Band bottom of a centred rectangular array of quantum dots with plane group cm

A particle in the infinite continuum has H = −∇²/(4π²) + V. The cell is spanned by perpendicular vectors of lengths 1 and 0.8, with the extra translation (1/2, 1/2). With centres in fractional coordinates, V = −1.5 in a square of side 0.14 (parallel to the axes) centred at (0, 0); V = −1.5 in squares of side 0.2 (parallel to the axes) centred at (1/4, 0.2) and (1/4, 0.7); and V = 0 elsewhere. Bound its least energy E₀.

Bounds are rounded outwards (lower ones down, upper ones up), and each term in a sum's upper bound is rounded up. Percentage widths come from the printed numbers.

The squares fill f = 2×0.14²/0.8 ≈ 0.04900 and 4×0.2²/0.8 ≈ 0.2000 of the cell. So ⟨V⟩ ≈ −0.37350, its variance is σ² ≈ 0.4207, and −1.5 ≤ E₀ ≤ −0.3735. Wave vectors are listed in the reciprocal basis, so exp(2πi G·r) is periodic for integers G = (h, j) with h + j even, and |G|² = h² + 1.5625j². The ground state is periodic, and every wave but the constant has kinetic energy t = |G|² ≥ 2.5625. Temple's bound is ⟨V⟩ − σ²/(2.5625 − 1.5 − ⟨V⟩) ≥ −0.667. Capping all those t at 2.5625 lowers H to 2.5625 + V minus 2.5625 times the projector on the constant. So E is a lower bound if 2.5625 + V − E is positive, with harmonic mean at least 2.5625. At E = −0.582 that mean is 1/(0.049/1.6445 + 0.2/1.6445 + 0.751/3.1445) ≈ 2.562503.

The Fourier coefficients are V(G) = Σ V f F S, where F is the product of sin x/x at x = π × side × each Cartesian component of G, and S is the mean of exp(−2πi G·r) over the centres. Let w sum |V(G)|² over a set of equivalent G, so that by Parseval the w total σ². Off the constant, H ≥ t − 1.5, so by the Schur complement any E below 1.0625 with Σ w/(t − 1.5 − E) ≤ ⟨V⟩ − E is a lower bound. Try E = −0.4365, with F and w calculated from unrounded values:

G | count | t | F | S | w | w/(t − 1.0635) ≤
(1, 1) | 4 | 2.5625 | 0.920, 0.842 | 1, 0 | 0.0183 | 0.01221
(2, 0) | 2 | 4 | 0.876, 0.757 | 1, −1 | 0.05292 | 0.01803
(0, 2) | 2 | 6.25 | 0.810, 0.637 | 1, −0.809 − 0.588i | 0.04324 | 0.00834
(2, 2) | 4 | 10.25 | 0.710, 0.482 | 1, 0.809 + 0.588i | 0.1433 | 0.01560
(3, 1) | 4 | 10.5625 | 0.698, 0.454 | 1, 0 | 0.0105 | 0.00111
(1, 3) | 4 | 15.0625 | 0.585, 0.281 | 1, 0 | 0.00740 | 0.00053
(4, 0) | 2 | 16 | 0.558, 0.234 | 1, 1 | 0.02473 | 0.00166
(4, 2) | 4 | 22.25 | 0.452, 0.149 | 1, −0.809 − 0.588i | 0.00279 | 0.00014

The remaining 0.1175, or 28% of σ², has t ≥ 23.0625 and adds at most 0.00535. The total, 0.06297, is under ⟨V⟩ − E ≥ 0.06299, so E₀ ≥ −0.4365, which beats −0.582.

Now keep all waves below t = Λ, and write [g] for a function's matrix in them. Schur's bound subtracts ([V²] − [V]²)/(Λ − 1.5 − E) from [V]. Capping the kinetic energy at Λ replaces [V] by [1/(Λ + V − E)]⁻¹ − Λ + E, since a positive g is at least [1/g]⁻¹. Either way, E is a lower bound if t plus that matrix has no eigenvalue below E.

waves | Λ | Ritz (upper) | Schur | capped | width/(⟨V⟩ − E₀) | time
1 | 2.56 | −0.37 | −0.63 | −0.59 | 450% | 4 ms
9 | 10.25 | −0.400 | −0.438 | −0.436 | 74% | 5 ms
23 | 22.25 | −0.4205 | −0.4271 | −0.4268 | 13% | 7 ms
67 | 56.25 | −0.4216 | −0.4236 | −0.4236 | 4.1% | 21 ms
199 | 160 | −0.42231 | −0.42267 | −0.42267 | 0.74% | 0.2 s
593 | 478 | −0.422412 | −0.422482 | −0.422482 | 0.14% | 2.6 s

So −0.422482 ≤ E₀ ≤ −0.422412. The table's percentages take ⟨V⟩ − E₀ as 0.048912. From 67 waves on, the width falls about as Λ^−1.6. The Ritz state has kinetic energy 0.052, and 5.6% and 26% of its weight in the two sets of squares, which fill 4.9% and 20%.

Second-order perturbation theory has Σw/t ≈ 0.00714 + 0.01323 + 0.00692 + 0.01398 + 0.00099 + 0.00049 + 0.00155 + 0.00013, plus at most 0.00510. Its energy, in [−0.4231, −0.4179], isn't placed on either side of E₀ by these bounds.

At other strengths:

V scaled by | ⟨V⟩ | capped, one wave | E₀ from 199 waves
−1 | 0.3735 | 0.2511 | [0.33056, 0.33084]
0.25 | −0.0934 | −0.1044 | [−0.09631, −0.09628]
1 | −0.3735 | −0.5820 | [−0.42267, −0.42231]
4 | −1.4940 | −4.3231 | [−2.3922, −2.3857]